The best order of 8 unequal ions on a ring

8 classical particles move on a circle of radius 1: 2 of kind A (charge q = 1), 1 of kind B (charge q = 2), 1 of kind C (charge q = 4), 1 of kind D (charge q = 6) and 3 of kind E (charge q = 9). A pair at chord distance r adds qq′/r. Find the order in the ground state, and enclose its energy E₀.

Bounds, including the cost of other orders, are rounded outwards (lower ones down, upper ones up), and the closest rival's energy down and its slack up. Percentages come from the printed bounds.

Clusters first. Each pair is best off diametrically opposite, which gives AA 1 × 0.5, AB 2 × 1, AC 2 × 2, AD 2 × 3, AE 6 × 4.5, BC 1 × 4, BD 1 × 6, BE 3 × 9, CD 1 × 12, CE 3 × 18, DE 3 × 27, EE 3 × 40.5. So E₀ ≥ 345. The sum of a triple's three such pair energies has the minimum (certified as below) AAB 2.859 (×1), AAC 5.032 (×1), AAD 7.158 (×1), AAE 10.305 (×3), ABC 7.859 (×2), ABD 11.073 (×2), ABE 15.824 (×6), ACD 18.665 (×2), ACE 26.573 (×6), ADE 37.140 (×6), AEE 52.820 (×6), BCD 24.912 (×1), BCE 34.671 (×3), BDE 46.755 (×3), BEE 64.564 (×3), CDE 65.133 (×3), CEE 87.046 (×3), DEE 108.713 (×3), EEE 140.296 (×1). Each pair lies in 6 triples, and dividing the total by 6 gives E₀ ≥ 383.52. The 70 clusters of 4, divided by 15, give 414.98. The 56 clusters of 5, divided by 20, give 442.55.

In a fixed cyclic order a pair's angle θ stays between 0 and 2π, and with r = 2 sin(θ/2) its energy has a second derivative of at least (1/8)qq′. Under shifts δ with Σqδ = 0, the pairs' Taylor terms ½ × (1/8)qq′(δ − δ′)² add up to (41/16)Σqδ², as Σq = 41. So trial angles with net torques G (per radian) bound their whole order by E ≥ E_trial − Σ (4/41)G²/q. Take ADAEBECE at 0, 34.7, 69.4, 110.5, 158.2, 205.9, 262.4, 318.8 degrees. For each later particle, a row gives the distance, the pair energy and the torque on that particle, each calculated from the angles.
A₁ | 0.596, 10.06009, 16.1 | 1.139, 0.8783, 0.634 | 1.643, 5.4768, 1.9 | 1.964, 1.01837, 0.098 | 1.949, 4.61744, −0.531 | 1.505, 2.65811, −1.163 | 0.704, 12.78984, −17.013
D₂ | 0.596, 10.06009, 16.1 | 1.229, 43.95353, 28.23 | 1.762, 6.81129, 1.83 | 1.994, 27.07981, 1.042 | 1.829, 13.12039, −2.9 | 1.23, 43.90433, −28.148
A₃ | 0.702, 12.81961, 17.098 | 1.399, 1.42926, 0.73 | 1.858, 4.84491, 0.966 | 1.987, 2.01294, −0.115 | 1.644, 5.47349, −1.895
E₄ | 0.809, 22.2583, 25.174 | 1.479, 54.75703, 24.913 | 1.94, 18.55509, 2.322 | 1.939, 41.76726, −5.265
B₅ | 0.809, 22.2583, 25.174 | 1.578, 5.06917, 1.973 | 1.971, 9.13053, 0.78
E₆ | 0.947, 38.02927, 35.388 | 1.667, 48.59589, 16.113
C₇ | 0.945, 38.09115, 35.52
particle | G | slack
A₁ | −0.025 | 6.1×10⁻⁵
D₂ | −0.054 | 4.7×10⁻⁵
A₃ | −0.05 | 0.00024
E₄ | 0.084 | 7.6×10⁻⁵
B₅ | −0.095 | 0.00044
E₆ | 0.063 | 4.3×10⁻⁵
C₇ | −0.015 | 5.5×10⁻⁶
E₈ | 0.092 | 9.2×10⁻⁵
The rows' pair energies sum to 37.49895 + 144.92944 + 26.58021 + 137.33768 + 36.458 + 86.62516 + 38.09115. The minimum for ADAEBECE is therefore in [507.5195, 507.5206].

trial for ADAEBECE | lower | upper | gap/E₀
equal spacing | 467 | 521 | 11%
equilibrium rounded to 5° | 503.7 | 507.9 | 0.83%
equilibrium rounded to 1° | 507.14 | 507.55 | 0.081%
equilibrium rounded to 0.1° | 507.5195 | 507.5206 | 0.00022%
Measured from the final upper bound, the cluster bounds leave 32%, 24%, 18% and 13%.

The closest rival, ADCEBEAE, taken at 0, 34.7, 82.5, 138.3, 186, 233.8, 276.4, 318.8, has the torques −0.007, −0.135, 0.023, −0.096, 0.037, 0.11, −0.118, 0.186, so it can't go below its energy less its slack, 507.52978 − 0.00235 = 507.52743. Certifying all 210 orders (up to rotation and reflection) at their equilibria, in interval arithmetic, took 0.4 s. The table has the lowest 14 and the highest two.
rank | order | spacings, each to the nearest degree | E, at least
1 | ADAEBECE | 35, 35, 41, 48, 48, 56, 56, 41 | 507.520505
2 | ADCEBEAE | 35, 48, 56, 48, 48, 43, 42, 41 | 507.52958
3 | ADCEAEBE | 35, 48, 56, 43, 43, 48, 48, 41 | 507.5317
4 | ADBEAECE | 35, 40, 47, 42, 43, 57, 56, 41 | 507.6138
5 | ADBECEAE | 35, 40, 47, 56, 57, 43, 42, 41 | 507.6153
6 | AEAEBDCE | 43, 43, 42, 47, 40, 48, 56, 43 | 507.635
7 | ACEBEADE | 29, 56, 48, 48, 41, 35, 63, 40 | 507.755
8 | ACEDAEBE | 29, 56, 63, 35, 41, 48, 48, 40 | 507.761
9 | ACEADEBE | 29, 56, 41, 35, 63, 48, 48, 40 | 507.766
10 | ACEBEDAE | 29, 56, 48, 48, 63, 35, 41, 40 | 507.770
11 | ACEDBEAE | 29, 56, 63, 40, 47, 42, 42, 40 | 507.824
12 | ACEAEBDE | 29, 56, 42, 42, 47, 40, 63, 40 | 507.824
13 | ACDEBEAE | 29, 47, 63, 48, 48, 42, 42, 40 | 507.838
14 | ACEBDEAE | 29, 55, 47, 40, 63, 43, 42, 40 | 507.840
209 | AABCEEED | 15, 19, 31, 55, 73, 73, 62, 31 | 511.40
210 | AABDEEEC | 15, 19, 37, 63, 73, 73, 54, 26 | 511.50
The first equilibrium's energy is at most 507.520506. So 507.520505 ≤ E₀ ≤ 507.520506, and the ground state is ADAEBECE. Any inequivalent order costs at least 0.0090 more, about 0.0018% of E₀.